Seven quantum particles joined as a network of 8 bonds: bounds from springs

Seven distinguishable particles of mass 1 move in the three-dimensional continuum at zero total momentum. They are bonded along 12, 13, 23, 25, 27, 34, 45, 56, and H = Σpᵢ²/2mᵢ + Σ_bonds v(r), with ħ = 1. Bound the ground-state energy E for v = √r and v = r⁴.

Bounds are rounded outwards (lower ones down, upper ones up), and the constants in their formulas in the safe direction. Percentages come from the printed numbers.

If the kinetic energy is at least Σap², with each p conjugate to its bond, then E is at least the sum of the lowest levels e(a) of ap² + v. The naive split divides each particle's 1/2m equally among its bonds. Any springs kr²/2 on the bonds give a split that wastes nothing: if their ground state has ⟨r²⟩ = (3/2)D on a bond, then a = kD²/2 and p = Σₗ⟨rₗ·r⟩pₗ/⟨r²⟩ (optimized Hall–Post). In the tables D, a and e are rounded down in turn, and sums count each bond of a row. For k = 1 the normal modes' z = ω² solve (z − 1)(z⁵ − 15z⁴ + 83z³ − 207z² + 223z − 77) = 0, and are 0.634, 1, 1.74, 3.32, 3.87, 5.44, so Σω = ΣD ≈ 9.24.
bonds | naive a | D | a
12 | 1/4 + 1/8 = 3/8 | 1.08342 | 0.58689
13 | 1/4 + 1/6 = 5/12 | 1.10830 | 0.61416
23 | 1/8 + 1/6 = 7/24 | 1.00505 | 0.50506
25 | 1/8 + 1/6 = 7/24 | 1.09262 | 0.59690
27 | 1/8 + 1/2 = 5/8 | 1.30379 | 0.84993
34 | 1/6 + 1/4 = 5/12 | 1.15955 | 0.67227
45 | 1/4 + 1/6 = 5/12 | 1.15890 | 0.67152
56 | 1/6 + 1/2 = 2/3 | 1.32419 | 0.87673

For v = √r, scaling gives e(a) ≥ 1.83339 a^(1/5). The best springs obey k ∝ 1/D^(3/4), solved by iteration (0.06 s) and rounded.
bond | naive e | e at k = 1 | tuned k | D | a | e
12 | 1.506 | 1.64803 | 0.94 | 1.11998 | 0.58954 | 1.64951
13 | 1.538 | 1.66307 | 0.92 | 1.14870 | 0.60697 | 1.65916
23 | 1.432 | 1.59927 | 1 | 1.02961 | 0.53004 | 1.61479
25 | 1.432 | 1.65361 | 0.92 | 1.14914 | 0.60744 | 1.65941
27 | 1.668 | 1.77472 | 0.76 | 1.48319 | 0.83594 | 1.76884
34 | 1.538 | 1.69341 | 0.87 | 1.23338 | 0.66173 | 1.68807
45 | 1.538 | 1.69303 | 0.87 | 1.23906 | 0.66784 | 1.69117
56 | 1.690 | 1.78578 | 0.74 | 1.52929 | 0.86532 | 1.78110
Summing over bonds gives E ≥ 12.342 (naive), 13.51092 (k = 1) and 13.51205 (tuned k). Parabolas α + 0.196 kr²/2 that touch v lie above it, so envelope theory gives Σα + (3/2)Σω ≤ 8.582 + 12.910 × √0.196, and E ≤ 14.298. A Gaussian with variances sD has ⟨H⟩ ≤ 3.2274/s + 10.398 s^(1/4), so E ≤ 13.573 at s = 1.19. Write it as exp(−ρ²/4s). Any function of this hyperradius ρ sees at most −0.71720∇² + 5.1015 √ρ in 18 dimensions, the operator that reproduces those terms, so E ≤ 13.560.
Thus 13.51205 ≤ E ≤ 13.560. Relative to the best upper bound, the three splits fall short by 9.0%, 0.36% and 0.35%, and the envelope misses by 5.4%. Tuning the springs closes 2% of the gap left at k = 1.

For v = r⁴, scaling gives e(a) ≥ 3.79967 a^(2/3). The best springs obey k ∝ D, solved by iteration (0.06 s) and rounded.
bond | naive e | e at k = 1 | tuned k | D | a | e
12 | 1.975 | 2.66348 | 0.87 | 1.16036 | 0.58569 | 2.65985
13 | 2.119 | 2.74536 | 0.89 | 1.18224 | 0.62197 | 2.76859
23 | 1.671 | 2.40976 | 0.82 | 1.08653 | 0.48402 | 2.34236
25 | 1.671 | 2.69368 | 0.87 | 1.16300 | 0.58836 | 2.66793
27 | 2.777 | 3.40932 | 0.99 | 1.31734 | 0.85901 | 3.43356
34 | 2.119 | 2.91591 | 0.92 | 1.21744 | 0.68179 | 2.94337
45 | 2.119 | 2.91374 | 0.91 | 1.21693 | 0.67381 | 2.92036
56 | 2.899 | 3.48061 | 1 | 1.32931 | 0.88353 | 3.49859
Summing over bonds gives E ≥ 17.350 (naive), 23.23186 (k = 1) and 23.23461 (tuned k). Parabolas α + 3.99 kr²/2 that touch v lie below it, so envelope theory gives Σα + (3/2)Σω ≥ −6.600 + 13.238 × √3.99, and E ≥ 19.842. A Gaussian with variances sD has ⟨H⟩ ≤ 3.3096/s + 176.15 s², so E ≤ 23.528 at s = 0.211. Functions of its hyperradius see at most −0.73547∇² + 0.48931 ρ⁴ in 18 dimensions, so E ≤ 23.451.
Thus 23.23461 ≤ E ≤ 23.451. Relative to the best upper bound, the three splits fall short by 26%, 0.93% and 0.92%, and the envelope misses by 15%. Tuning the springs closes 1% of the gap left at k = 1.